The saturation field of the Kondo lattice model on the diamond chain

Spin-½ electrons move on an infinite one-dimensional lattice with sites A, B and C in each cell. Each site i also has a localized spin ½, labelled i′. Each cell's bonds, with the far end's cell offset in brackets, are A–B, A–C, B–A(1), C–A(1). Coordination numbers are 4 for A, and 2 for B and C.

  H = −Σ_bonds t T_ij + Σ_sites J_K S_i·S_i′,

with T_ij = Σ_σ (c†_iσ c_jσ + h.c.) and S_i the spin at i. Here t = 1 and J_K = −2. There is n = 1 electron per site. A field adds −ω times the total Sᶻ. What is the least ω = ω_c at which the state with all spins up is a ground state?

Bounds are rounded outwards (lower ones down, upper ones up), and Lanczos's values of Δ up. Percentages come from the printed bounds.

A lower bound on ω_c. The polarized state cannot hop, and is an eigenstate of H with energy −0.5 per site. If one flipped spin changes H by Δ, a dilute gas of them wins for ω < −Δ. Apply 2 S⁻_A − S⁻_B − S⁻_C, summed over the cells R with phase exp(ikR) at k = 0. Lanczos's recursion from this state has the diagonal elements 1, 1, 1, 1, 1 and squared couplings 13, 144/13, 244/39, 1664/183. Two vectors give Δ = 1 − √(0 + 13) ≤ −2.6055, and further ones −3.9068, −4.2307 and −4.3955.
A larger basis has every configuration, up to translation, that H reaches in a few steps from a flip within one site. With 116 of them, the lowest Δ is about −4.627 at k = 0, −4.579 at π/6, −4.436 at π/3, −4.200 at π/2, −3.876 at 2π/3, −3.470 at 5π/6 and −2.994 at π. At k = 0 the proved bounds are:
steps | configurations | ω_c is at least
1 | 14 | 2.6055
2 | 26 | 3.9507
3 | 34 | 4.2629
4 | 44 | 4.4086
6 | 62 | 4.5352
9 | 88 | 4.6013
12 | 116 | 4.6266
The flip can also fall apart. A hole at k = 0 changes H by at most −2.3284, and a distant down electron at k = 0 by at most −2.3284, so ω_c ≥ 4.6568, which is better.

An upper bound. Spread the terms of one cell of H − ωSᶻ over equivalent places in a cluster operator h. The whole is then a positive sum of symmetric copies of h, so if all spins up is lowest in each, it is an exact ground state. The table has the least ω for which this was proved, with each type of term's total shared equally and with the shares optimized. The equivalent sites are B ~ C. Sites are named by position, so B1 is site B of cell 1.
row | sites | bonds | equal weights | optimized | excess over 4.6568 | seconds
(a) | A0 B0 | 1 | 4.745 | 4.745 | 1.9% | <0.1
(b) | A0 B0 C0 | 2 | 4.724 | 4.724 | 1.4% | 0.1
(c) | A0 B0 A1 | 2 | 4.711 | 4.711 | 1.2% | 0.1
(d) | A0 B0 C0 A1 | 4 | 4.702 | 4.702 | 0.97% | 0.5

Row (a), with sites numbered from 1 as listed, has bonds 12. At ω = 4.75, take
  h = −4 T_12 − 2 S_1·S_1′ − 4 S_2·S_2′ − 4.75 Sᶻ_1 − 4.75 Sᶻ_1′ − 9.5 Sᶻ_2 − 9.5 Sᶻ_2′.
All spins up has −15.75. With Sᶻ lower by ½, 1, 3/2, … the lowest levels exceed that by about 0.06, 0.007, 5.06, 4.45, 12.49, 14.41, 21.58, 28.50. So ω_c ≤ 4.75. The table's 4.745 has a separate certificate, not shown, with less rounded coefficients.

Row (c) has bonds 12 23. At ω = 4.72, take
  h = −4(T_12 + T_23)/2 − 2(S_1·S_1′ + S_3·S_3′)/2 − 4 S_2·S_2′ − 4.72(Sᶻ_1 + Sᶻ_3)/2 − 4.72(Sᶻ_1′ + Sᶻ_3′)/2 − 9.44 Sᶻ_2 − 9.44 Sᶻ_2′.
All spins up has −15.66. The levels exceed that by about 0.03, 0.008, 1.37, 2.26, 3.59, 4.53, 5.87, 6.81, 13.71, 16.82, 22.84, 28.32. So ω_c ≤ 4.72. The table's 4.711 has a separate certificate.

Result: 4.6568 ≤ ω_c ≤ 4.702. So no larger complex can lie more than 0.0452 per flip below the best of the trial states. The upper bound comes from row (d), by a separate certificate that is not shown.